Six pairs in 12 evenly spaced levels, with constant pairing

A grain has 12 twofold levels at ε₁, …, ε₁₂ = 0, 1, …, 11. With b_i† creating a pair in level i and n_i = b_i†b_i = 0 or 1, H = Σ 2ε_i n_i − Σ G_ij b_i†b_j, where G_ij = 0.3 for all i and j. Bound the lowest energy E of 12 electrons that are all paired (924 states).

Bounds are rounded outwards (lower ones down, upper ones up). Gaps come from the printed numbers.

The best single filling of six levels gives E ≤ 30 − 1.8 = 28.2. Second-order perturbation theory lowers that by 0.3²/2 + 0.3²/4 + 0.3²/4 + 0.3²/6 + … (36 terms) ≈ 0.353, to 27.847, which the bounds below show to be over E. ⟨H⟩ is linear in the positive matrix P_ij = ⟨b_i†b_j⟩ of trace 6, and a single pair's energies are ≥ −0.51, 1.61, 3.65, 5.68, …, so E ≥ 6·(−0.51) = −3.06. Yang's cap of 6·7/12 = 7/2 on P's eigenvalues gives E ≥ (7/2)·(−0.51) + (5/2)·1.61 ≥ 2.24.

Projected BCS gives E ≤ 27.668 and diagonalization gives E ≤ 27.644, a gain of 0.556 on the single filling, and gaps are shares of that. Minimizing ⟨H⟩ under more and more conditions that every state obeys (⪰ 0 marks a Gram matrix) gives lower bounds:
(1) P ⪰ 0, ⟨n_i⟩ ≤ 1 and Σ⟨n_i⟩ = 6 (78 moments, 30 ms): E ≥ 16.186, gap 2061%. This optimum has |P(1,2)| = 1.00, above √((1 − ⟨n₁⟩)(1 − ⟨n₂⟩)) = √((1 − 1.00)(1 − 1.00)), which (2) forbids.
(2) Holes, ⟨b_i b_j†⟩ ⪰ 0 (78 moments, 30 ms): E ≥ 27.609, gap 6.3%.
(3) Positive density matrices for all 66 sets of two levels (144 moments, 0.2 s): E ≥ 27.609, no gain to these digits.
(4) ⟨n_i n_j⟩ ⪰ 0 and Σ_j ⟨n_i n_j⟩ = 6⟨n_i⟩ (144 moments, 0.2 s): E ≥ 27.625, gap 3.4%.
(5) The 24 matrices ⟨m b_i†b_j + (1 − m) b_j b_i†⟩ ⪰ 0, with m = n_k or 1 − n_k and i, j ≠ k (144 moments, 0.2 s): E ≥ 27.625, no gain to these digits.
(6) Both halves of (5) separately, with Σ_(k≠i,j) ⟨n_k b_i†b_j⟩ = 5 P_ij for i ≠ j (804 moments, 0.8 s): E ≥ 27.631, gap 2.3%.
At (5), dropping (2) gives 27.601, (3) gives 27.609 and (4) gives 27.611.

Some of the moments at some of these optima (uncertified), beside the trial states':
optimum | (1) | (2) | (4) | (6) | projected BCS | diagonalization
⟨n₁⟩ | 1.00 | 0.99 | 0.99 | 0.99 | 1.00 | 1.00
⟨n₃⟩ | 1.00 | 0.99 | 0.99 | 0.99 | 0.99 | 0.99
⟨n₄⟩ | 1.00 | 0.98 | 0.98 | 0.98 | 0.98 | 0.98
⟨n₅⟩ | 1.00 | 0.96 | 0.97 | 0.97 | 0.97 | 0.97
⟨n₆⟩ | 0.56 | 0.90 | 0.91 | 0.92 | 0.93 | 0.92
⟨n₇⟩ | 0.20 | 0.10 | 0.09 | 0.08 | 0.07 | 0.08
⟨n₈⟩ | 0.10 | 0.04 | 0.03 | 0.03 | 0.03 | 0.03
⟨n₉⟩ | 0.06 | 0.02 | 0.02 | 0.02 | 0.02 | 0.02
⟨n₁₀⟩ | 0.04 | 0.01 | 0.01 | 0.01 | 0.01 | 0.01
⟨n₁₂⟩ | 0.02 | 0.01 | 0.01 | 0.01 | 0.005 | 0.005
P(6,1) | 0.75 | 0.02 | 0.02 | 0.02 | 0.02 | 0.02
P(6,5) | 0.75 | 0.06 | 0.05 | 0.05 | 0.04 | 0.05
P(6,7) | 0.33 | 0.25 | 0.24 | 0.22 | 0.18 | 0.21
P(6,8) | 0.23 | 0.14 | 0.12 | 0.12 | 0.12 | 0.12
P(6,12) | 0.11 | 0.05 | 0.04 | 0.04 | 0.05 | 0.04
P's top eigenvalue | 6.00 | 1.24 | 1.20 | 1.20 | 1.17 | 1.19

In all, E is 27.631 to 27.644, with the lower bound from step (6), whose own certificate isn't printed. Other sectors are bounded by separate runs of step (6) and of the trial states. A single electron added to level 7 blocks it and brings ε = 6, for an energy of 33.868 to 33.872, while 6 pairs have 27.631 to 27.644 and 7 have 39.345 to 39.357. The first minus the mean of the other two, an odd–even difference, is 0.367 to 0.384, so an unpaired electron in this level costs energy.